Order of two Bloch levels at k = (0, 0, 1) in a body-centred tetragonal lattice with space group I4/mcm

A particle in the infinite continuum has H = −∇² + V, with

V = 0.5 C₁ + 0.2 C₂ − 0.3 C₃
C₁ = cos x cos y
C₂ = cos 2z
C₃ = sin 2x sin y cos z − sin x sin 2y cos z

The coordinates are the phases bᵢ·r of the conventional cell's reciprocal basis, so ∇² = ∂x² + ∂y² + 0.75∂z², with energies in units of ħ²b₁²/2m. Reciprocal vectors G = (h, j, l) have integer entries with h + j + l even, and |G|² = h² + j² + 0.75l².

At Bloch vector k = (0, 0, 1), sector A is odd under (x, y, z) → (−y, −x, z + π), (x, −y, z + π) and (x, y, −z). Sector B is even under (x, y, −z), and odd under (−x, y, z + π) and (−y, −x, z + π). Bound their lowest levels, E_A and E_B, and Δ = E_B − E_A.

Bounds are rounded outwards (lower ones down, upper ones up). Percentages and bounds on Δ come from the printed numbers.

Term by term V ≥ −(0.5×1 + 0.2×1 + 0.3×2) = −1.3, and subdividing the cell proves V ≥ v = −0.701.

Sector A has symmetrized waves of kinetic energy 0.75, 2.75, 4.75, …, of which eight are needed.

function | kinetic energy t | mean square
f₁ = sin z | 0.75 | 1/2
f₂ = cos x cos y sin z | 2.75 | 1/8
f₃ = cos 2x sin z + cos 2y sin z | 4.75 | 1/2
f₄ = sin 3z | 6.75 | 1/2
f₅ = sin 2x sin y sin 2z − sin x sin 2y sin 2z | 8 | 1/4
f₆ = cos 2x cos 2y sin z | 8.75 | 1/8
f₇ = cos x cos y sin 3z | 8.75 | 1/8
f₈ = sin 3x sin 2y sin 2z − sin 2x sin 3y sin 2z | 16 | 1/4

C₁f₁ = f₂
C₂f₁ = −(1/2) f₁ + (1/2) f₄
C₃f₁ = (1/2) f₅
Vf₁ = −0.1 f₁ + 0.5 f₂ + 0.1 f₄ − 0.15 f₅
C₁f₂ = (1/4) f₁ + (1/4) f₃ + (1/4) f₆
C₂f₂ = −(1/2) f₂ + (1/2) f₇
C₃f₂ = −(1/8) f₅ + (1/8) f₈
Vf₂ = 0.125 f₁ − 0.1 f₂ + 0.125 f₃ + 0.0375 f₅ + 0.125 f₆ + 0.1 f₇ − 0.0375 f₈

So f₁ has energy θ = 0.75 − 0.1 = 0.65, and squared couplings (after normalization) w₂ = 0.5²/4 = 0.0625, w₄ = 0.1² = 0.01 and w₅ = 0.15²/2 = 0.01125. Orthogonal to f₁ and f₂, H ≥ t + v ≥ 4.75 − 0.701 = 4.049. So E = 0.6152 is a lower bound if the Schur complement of H − E on f₁ and f₂ is nonnegative. Each other function lowers that by at most the product of its couplings over t + v − E, which leaves 1/2 × [[a, b], [b, c]], with
a = 0.0348 − 0.01/5.4338 − 0.01125/6.6838 ≥ 0.03127
c = 0.5087 − 0.015625/3.4338 − (9/12800)/6.6838 − (41/6400)/7.4338 − (9/12800)/14.6838 ≥ 0.50313
|b| = |0.125 + 0.0028125/6.6838| ≤ 0.12543
As a > 0 and ac ≥ b², E_A ≥ 0.6152. From above, f₁ + u f₂ has energy (0.65 + 0.25 u + 0.6625 u²)/(1 + 0.25 u²), and u = −0.25 gives E_A ≤ 0.6193.

Sector B starts at t = 0.75, 2.75, 4.75, …, of which ten are needed.

function | t | mean square
g₁ = cos z | 0.75 | 1/2
g₂ = cos x cos y cos z | 2.75 | 1/8
g₃ = cos 2x cos z + cos 2y cos z | 4.75 | 1/2
g₄ = sin 2x sin y − sin x sin 2y | 5 | 1/2
g₅ = cos 3z | 6.75 | 1/2
g₆ = sin 2x sin y cos 2z − sin x sin 2y cos 2z | 8 | 1/4
g₇ = cos 2x cos 2y cos z | 8.75 | 1/8
g₈ = cos x cos y cos 3z | 8.75 | 1/8
g₉ = sin 3x sin 2y − sin 2x sin 3y | 13 | 1/2
g₁₀ = sin 3x sin 2y cos 2z − sin 2x sin 3y cos 2z | 16 | 1/4

C₁g₁ = g₂
C₂g₁ = (1/2) g₁ + (1/2) g₅
C₃g₁ = (1/2) g₄ + (1/2) g₆
Vg₁ = 0.1 g₁ + 0.5 g₂ − 0.15 g₄ + 0.1 g₅ − 0.15 g₆
C₁g₂ = (1/4) g₁ + (1/4) g₃ + (1/4) g₇
C₂g₂ = (1/2) g₂ + (1/2) g₈
C₃g₂ = −(1/8) g₄ − (1/8) g₆ + (1/8) g₉ + (1/8) g₁₀
Vg₂ = 0.125 g₁ + 0.1 g₂ + 0.125 g₃ + 0.0375 g₄ + 0.0375 g₆ + 0.125 g₇ + 0.1 g₈ − 0.0375 g₉ − 0.0375 g₁₀

Here θ = 0.75 + 0.1 = 0.85, and w₂ = 0.5²/4 = 0.0625, w₄ = 0.15² = 0.0225, w₅ = 0.1² = 0.01 and w₆ = 0.15²/2 = 0.01125. Keeping g₁ and g₂, with E = 0.8078 below 4.75 − 0.701:
a = 0.0422 − 0.0225/3.4912 − 0.01/5.2412 − 0.01125/6.4912 ≥ 0.03211
c = 0.51055 − 0.015625/3.2412 − (9/6400)/3.4912 − (9/12800)/6.4912 − (41/6400)/7.2412 − (9/6400)/11.4912 − (9/12800)/14.4912 ≥ 0.50416
|b| = |0.125 + 0.005625/3.4912 + 0.0028125/6.4912| ≤ 0.12705
As a > 0 and ac ≥ b², E_B ≥ 0.8078. From above, g₁ + u g₂ has energy (0.85 + 0.25 u + 0.7125 u²)/(1 + 0.25 u²), and u = −0.25 gives E_B ≤ 0.8193.

So far 0.1885 ≤ Δ ≤ 0.2041, which already puts A lower. Now let P project on a sector's n functions of least kinetic energy, listed above or not. Ritz's upper bound ignores the rest. Schur's lower bound keeps the couplings to them, but lowers V to −0.701 among them. Aronszajn's lowers W = V + 0.701 ≥ 0 to WP(PWP)⁻¹PW, and also bounds the second level, which Temple's inequality needs.

sector | n | Ritz (upper) | Schur | Aronszajn | Temple | (upper − best lower)/splitting | time
A | 1 | 0.650 | 0.603 | 0.606 | 0.595 | 23% | 5 ms
A | 3 | 0.6190 | 0.6152 | 0.6153 | 0.6077 | 1.9% | 4 ms
A | 7 | 0.6156686 | 0.6156617 | 0.6156617 | 0.6156195 | 0.0036% | 4 ms
A | 16 | 0.61566210 | 0.61566199 | 0.61566199 | 0.61566104 | 5.7×10⁻⁵% | 5 ms
B | 1 | 0.850 | 0.790 | 0.794 | 0.769 | 29% | 3 ms
B | 3 | 0.819 | 0.808 | 0.808 | 0.795 | 5.7% | 2 ms
B | 8 | 0.809627 | 0.809597 | 0.809597 | 0.809450 | 0.015% | 3 ms
B | 19 | 0.80959928 | 0.80959887 | 0.80959887 | 0.80959535 | 0.00021% | 3 ms

Hence 0.19393677 ≤ Δ ≤ 0.19393729, and A is lower. Among all the levels at this k (uncertified), E_A is band 1 and E_B is band 3.

First-order perturbation theory gives Δ = 0.2. Second order gives 0.65 − 0.0625/2 − 0.01/6 − 0.01125/7.25 ≈ 0.615532 for A, which is provably too low, by about 0.067% of |Δ|. For B it gives 0.85 − 0.0625/2 − 0.0225/4.25 − 0.01/6 − 0.01125/7.25 ≈ 0.810237, which is provably too high, by about 0.33% of |Δ|.

Against E_B ≈ 0.80959889 (from a more precise calculation), at n = 8 the Ritz value, 0.80962625, is 0.00002736 too high and the Schur bound, 0.80959744, is 0.00000145 too low. The omitted part of the state has mean kinetic energy 14 and mean potential −0.06 (uncertified), where the bound assumes −0.701. Giving every omitted function the least of their kinetic energies, 10.75, makes the Schur bound 0.80958744, which multiplies its error by 7.9. Using the floor −1.3 instead makes the Schur bound 0.80959594, which multiplies its error by 2.0.